Lowest level of a double bend of a quantum well with 500 meV barriers

In this cross-section the outer rectangles reach to infinity. The inner columns are 5, 5 and 3 nm wide, and the inner row is 8 nm high.

  1   [2]   3    4    5
  6   [7]  [8]  [9]  10
 11   12   13  [14]  15

Brackets mark the well material, with V = 0 and effective mass m = 0.04. Elsewhere V = 500 meV and m = 0.08. Bound the lowest level E of −∇·c∇ + V in the plane, where c = (38.1/m) meV·nm², and its binding energy below the continuum of the quantum wells. Where is the coarse lower bound's slack?

Bounds, including those on the binding energy, are rounded outwards (lower ones down, upper ones up). Gaps and binding energies come from the printed bounds.

In meV and nm, c = 952.5 in the well and 476.3 outside. Motion along any one column or row costs at least that line's one-dimensional lowest level ε.

line | well widths | ε ≥
column 1, 6, 11 | no well | 500
column 2, 7, 12 | unbounded | 0
column 3, 8, 13 | 8 nm | 67.1
column 4, 9, 14 | unbounded | 0
column 5, 10, 15 | no well | 500
row 1, 2, 3, 4, 5 | 5 nm | 121.8
row 6, 7, 8, 9, 10 | 13 nm | 33
row 11, 12, 13, 14, 15 | 3 nm | 207

The outermost lines put the continuum's edge between 121.880 and 121.881. With ε as the potential along the other axis, and the smaller c throughout, the adiabatic bound is E ≥ 52.9 by columns and 64.6 by rows. Hard walls around a 13×8 nm rectangle give E ≤ 952.5×233π²/10816 ≤ 202.6, too high to show binding.

Hersch's method gives each shared border its own number p, and adds p∫ψ² over that border to the energy on one side and −p∫ψ² on the other, which changes nothing in total. Each rectangle then separates into intervals with these Robin coefficients at their ends (c∂ψ/∂n + pψ = 0), and E is at least the lowest rectangle's level. The table gives each interval's two coefficients and its ground state, with rounded constants and coordinates measured within the rectangle, and adds up the exact levels, each rounded down.

rectangle | x ends: ground state | y ends: ground state | level ≥
1 | (open, −440): exp(0.924x) | (−50, open): exp(−0.105y) | 500 − 406.6 − 5.3 = 88.1
2 | (440, 275): cos(0.332x − 0.95) | (−130, open): exp(−0.136y) | 105.2 − 17.8 = 87.4
3 | (−275, −105): cosh(0.585(5−x) − 0.40) | (−345, open): exp(−0.724y) | 500 − 162.9 − 250.0 = 87.1
4 | (105, 345): sin(0.475(3−x) + 0.58) | (−495, open): exp(−1.04y) | 500 + 107.4 − 514.5 = 92.9
5 | (−345, open): exp(−0.724x) | (−275, open): exp(−0.577y) | 500 − 250.0 − 158.8 = 91.2
6 | (open, −455): exp(0.955x) | (290, 50): sin(0.212y + 0.33) | 500 − 434.7 + 21.3 = 86.6
7 | (455, −20): sin(0.211x + 0.42) | (460, 130): sin(0.215y + 0.42) | 42.4 + 43.9 = 86.3
8 | (20, 135): cos(0.166x − 0.13) | (415, 345): sin(0.251y + 0.52) | 26.3 + 60.2 = 86.5
9 | (−135, 455): sin(0.182(3−x) + 0.36) | (245, 495): sin(0.243(8−y) + 0.44) | 31.4 + 56.3 = 87.7
10 | (−455, open): exp(−0.955x) | (95, 275): sin(0.236(8−y) + 0.39) | 500 − 434.7 + 26.4 = 91.7
11 | (open, −335): exp(0.703x) | (open, −290): exp(0.609y) | 500 − 235.7 − 176.6 = 87.7
12 | (335, 30): sin(0.282x + 0.38) | (open, −460): exp(0.966y) | 500 + 37.8 − 444.4 = 93.4
13 | (−30, −135): cosh(0.320x − 0.20) | (open, −415): exp(0.871y) | 500 − 48.8 − 361.7 = 89.5
14 | (135, 430): cos(0.397x − 0.34) | (open, −245): exp(0.257y) | 150.3 − 63.1 = 87.2
15 | (−430, open): exp(−0.903x) | (open, −95): exp(0.199y) | 500 − 388.3 − 19.0 = 92.7

Hence E ≥ 86.3, set by rectangle 7. Subdividing tightens this. Each row below uses the optimal p on its grid for the lower bound, and Rayleigh–Ritz with piecewise biquadratic functions for the upper one. Those end in exponential tails.

parts per inner side | per open side | numbers p | lower | upper | gap/binding | time
1 | 1 | 22 | 86.8 | 102.6 | 50% | 8 ms
2 | 2 | 104 | 89.14 | 90.64 | 4.7% | 20 ms
4 | 4 | 448 | 89.71 | 90.06 | 1.1% | 60 ms
8 | 8 | 1856 | 89.908 | 89.989 | 0.25% | 0.3 s
16 | 17 | 8068 | 89.962 | 89.983 | 0.066% | 1.6 s

It binds by 31.897 to 31.919 meV (the table divides by the first), where the adiabatic bound allows 57.3 and the certificate 35.6.

With undivided rectangles, the best p makes all 15 levels equal, and their Lagrange multipliers act as probabilities. On the best trial state the 15 inequalities have a total slack of 89.983 − 86.8 ≈ 3.2. The shares, uncertified, are:

rectangle | multiplier | trial probability | slack
8 | 41.4% | 42.7% | 10.0%
7 | 29.8% | 32.1% | 13.9%
9 | 9.4% | 9.9% | 4.2%
2 | 12.6% | 8.8% | 14.0%
3 | 1.6% | 1.7% | 41.8%
13 | 1.0% | 1.1% | 8.8%
6 | 0.8% | 0.9% | 0.2%
14 | 1.5% | 0.9% | 3.9%
10 | 0.6% | 0.6% | 0.2%
12 | 0.4% | 0.6% | 0.4%
1 | 0.6% | 0.4% | 0.2%
4 | 0.1% | 0.2% | 2.0%
the other three together | 0.2% | 0.1% | 0.4%